Three strictly correlated electrons in a dot of 13 squares

In the continuous plane, the density ρ is constant on unit squares, listed with their lowest corners: A (1,0) 0.1, B (2,0) 0.1, C (3,0) 0.2, D (4,0) 0.5, E (5,0) 0.2, F (0,1) 0.1, G (1,1) 0.1, H (2,1) 0.2, J (3,1) 0.3, K (4,1) 0.3, L (5,1) 0.2, M (2,2) 0.2, P (3,2) 0.5. Pairs at distance d repel with w = 1/d. V is the least mean repulsion of any plan, a joint distribution of the 3 positions with density ρ.

Bounds on V are rounded outwards (lower ones down, upper ones up). Gaps come from the printed numbers.

With ∫rρ = (10.9, 4.1) and ∫r²ρ = 52.00, the mean d² of a pair is at most (52.00 − 135.62/3) ≈ 6.79, which would need a fixed centre of mass. As w is falling and convex in d², V ≥ 1.151.

A plan on cell centres becomes a continuous one, with the same distances, when all particles slide together across their cells. This one gives V ≤ 1.461:
probability | cells | d² | repulsion, rounded
0.1 | ADP | 9, 8, 5 | 0.3333 + 0.3536 + 0.4472 = 1.1341
0.1 | BKP | 5, 5, 2 | 0.4472 + 0.4472 + 0.7071 = 1.6015
0.2 | CLP | 5, 4, 5 | 0.4472 + 0.5000 + 0.4472 = 1.3944
0.1 | DFJ | 17, 2, 9 | 0.2425 + 0.7071 + 0.3333 = 1.2829
0.1 | DGP | 10, 5, 5 | 0.3162 + 0.4472 + 0.4472 = 1.2106
0.2 | DJM | 2, 8, 2 | 0.7071 + 0.3536 + 0.7071 = 1.7678
0.2 | EHK | 10, 2, 4 | 0.3162 + 0.7071 + 0.5000 = 1.5233

For a lower bound, take any plan and round each coordinate up or down at random, independently and without bias, to a mesh of spacing h. That adds a variance of h²/6 on average, so if w″ ≤ κ the repulsion rises by at most κh²/6 for each pair and axis, or κh² in all. Lowering 1/d to (3c² − d²)/(2c³) for d < c makes κ = 2/c³. Whatever the plan, each cell's weight goes equally to its corners, giving node occupations m. So for any potential u on the nodes, the rounded plan costs at least the mesh bound, Σmu + min(repulsion − Σu), minimized over all their configurations. For h = 1 and c = 2.4, with an optimal u rounded:
y = 0, x = 1, 2, 3, 4, 5, 6: m = 0.025, 0.05, 0.075, 0.175, 0.175, 0.05; u = 0.101, 0.252, 0.397, 0.473, 0.388, 0.213
y = 1, x = 0, 1, 2, 3, 4, 5, 6: m = 0.025, 0.075, 0.125, 0.2, 0.325, 0.3, 0.1; u = 0, 0.157, 0.368, 0.581, 0.653, 0.533, 0.284
y = 2, x = 0, 1, 2, 3, 4, 5, 6: m = 0.025, 0.05, 0.125, 0.3, 0.275, 0.125, 0.05; u = 0, 0.147, 0.339, 0.57, 0.624, 0.514, 0.284
y = 3, x = 2, 3, 4: m = 0.05, 0.175, 0.125; u = 0.222, 0.396, 0.425
Rounded down, Σmu is 1.3850 and the minimum is −0.1967, with particles at (3, 1), (6, 1) and (3, 2).

Finer meshes, with upper bounds from sliding plans across cells of side h (the best of which stands for V in gap/V), give
h | nodes | c | mesh bound | κh², rounded up | V ≥ | V ≤ | gap/V | time
1 | 23 | 2.4 | 1.188 | 0.145 | 1.043 | 1.461 | 31% | 0.02 s
1/2 | 71 | 2.1 | 1.268 | 0.054 | 1.214 | 1.352 | 10% | 0.06 s
1/3 | 145 | 2 | 1.288 | 0.028 | 1.260 | 1.337 | 5.8% | 0.3 s
1/4 | 245 | 1.9 | 1.302 | 0.019 | 1.283 | 1.333 | 3.8% | 1 s
1/6 | 523 | 1.8 | 1.3145 | 0.0096 | 1.3049 | 1.3291 | 1.8% | 18 s

Averages over the finest plan (uncertified):
one electron in | the others' centre | nearest neighbour
A, around (1.5, 0.5) | (4.0, 1.6) | 2.7
B, around (2.5, 0.5) | (4.0, 1.9) | 2.1
C, around (3.5, 0.5) | (4.1, 1.9) | 1.9
D, around (4.5, 0.5) | (3.0, 1.7) | 1.9
E, around (5.5, 0.5) | (3.1, 1.8) | 2.0
F, around (0.5, 1.5) | (4.1, 1.3) | 2.9
G, around (1.5, 1.5) | (4.2, 1.1) | 2.4
H, around (2.5, 1.5) | (4.5, 1.1) | 2.0
J, around (3.5, 1.5) | (3.5, 1.4) | 1.9
K, around (4.5, 1.5) | (3.2, 1.2) | 1.9
L, around (5.5, 1.5) | (3.3, 1.4) | 2.0
M, around (2.5, 2.5) | (4.5, 1.0) | 2.1
P, around (3.5, 2.5) | (3.7, 0.8) | 1.9